Two bosons on a ring with a barrier

Two bosons (ħ = m = 1) move in the continuum on a ring of circumference 10, with −5 ≤ x ≤ 5, in the potential v(x) = 2χ[−0.25, 0.25], where χ is 1 on its interval and 0 elsewhere. They have the softened dipolar repulsion w(r) = 2/(r² + 0.5625)^(3/2) along the chord r = (10/π)|sin(πΔx/10)|. E is the lowest level without flux. What does a flux Φ of half a quantum do?

Bounds, including those on w and one-particle levels, are rounded outwards (lower ones down, upper ones up). Tabulated gaps come from the printed numbers.

The lowest one-particle levels are:
Φ | orbital | free wavenumber | energy to first order in v | certified at least
0 | 1 | 0 | 0 + 0.100 | 0.036
0 | 2, 3 | ±(1/5)π | 0.197 + 0.100 ± 0.098 | 0.198, 0.337
0 | 4, 5 | ±(2/5)π | 0.790 + 0.100 ± 0.094 | 0.795, 0.972
½ | 1, 2 | ±(1/10)π | 0.049 + 0.100 ± 0.100 | 0.049, 0.147
Dropping w gives E ≥ 2 × 0.036 = 0.072, and w ≥ w(10/π) ≥ 0.057 raises that to 0.129.

A preliminary trial state gives E ≤ 0.32. Bazley's inequality w ≥ P[P(w + c)⁻¹P]⁻¹P − c holds for any projection P and shift c > 0. If P keeps the orbital products with energy under the cutoff 0.32 + c, all others stay at or above 0.32, and a finite matrix gives the bound. For the orbitals (1,1) alone, ⟨w⟩ ≈ 0.914 would become 1/4.142 − 0.05 ≈ 0.191 at c = 0.05. The cutoff 0.37 keeps (1,1) and (1,2), where 1/(w + 0.05) ≈ [[4.142, 0], [0, 2.490]]. From unrounded entries and orbital energies, H becomes [[0.264, 0], [0, 0.587]], which gives 0.264. The final trial state's main configurations in the first eight orbitals have these uncertified weights.
orbitals | energy | in that matrix's lowest state | in the final trial state
(1,1) | 2 × 0.036 = 0.072 | 1.0000 | 0.6208
(2,2) | 2 × 0.198 = 0.396 | left out | 0.2391
(1,3) | 0.036 + 0.337 = 0.373 | left out | 0.1076
(3,3) | 2 × 0.337 = 0.674 | left out | 0.0302
(2,4) | 0.198 + 0.795 = 0.993 | left out | 0.0012
(4,4) | 2 × 0.795 = 1.590 | left out | 0.0004
(1,5) | 0.036 + 0.972 = 1.008 | left out | 0.0003
all others | – | under 0.0005 | 0.0004

Rayleigh–Ritz gives upper bounds, and gaps are relative to w's effect, 0.239.
c | cutoff | states | lower | upper | gap | time
0.05 | 0.37 | 2 | 0.26 | 0.99 | 305% | 30 ms
0.7 | 1.02 | 9 | 0.3098 | 0.3125 | 1.1% | 40 ms
3 | 3.32 | 26 | 0.31094 | 0.31112 | 0.075% | 40 ms
10 | 10.32 | 86 | 0.310975 | 0.310995 | 0.0084% | 50 ms
At the fixed cutoff 3.32, c = 0.15 gives 0.310385, c = 1.5 gives 0.310855, c = 3 gives 0.310949 and c = 3.3 gives only the omitted states' 3.32 − 3.3 = 0.02. Altogether 0.310975 ≤ E ≤ 0.310995. Even without w, the enclosures of the orbital energies would leave a gap of 9.7×10⁻⁶.

The same method encloses the other state.
state | bound without w | main orbitals and weight | lower | upper | minus E
lowest level at Φ = ½ | 0.098 | (1,1), 48% | 0.3467692 | 0.3467774 | [0.0357742, 0.0358024]
The flux raises the ground state by between 0.0357742 and 0.0358024.

Other repulsions give:
w | ground state at Φ = 0 | at Φ = ½ | shift
0.2/(r² + 0.5625)^(3/2) | [0.14296, 0.14298] | [0.17856, 0.17857] | [0.03558, 0.03561]
0.5/(r² + 0.5625)^(3/2) | [0.19914, 0.19917] | [0.23778, 0.23780] | [0.03861, 0.03866]
1/(r² + 0.5625)^(3/2) | [0.24879, 0.24882] | [0.28650, 0.28652] | [0.03768, 0.03773]
3/(r² + 0.5625)^(3/2) | [0.36095, 0.36098] | [0.39559, 0.39561] | [0.03461, 0.03466]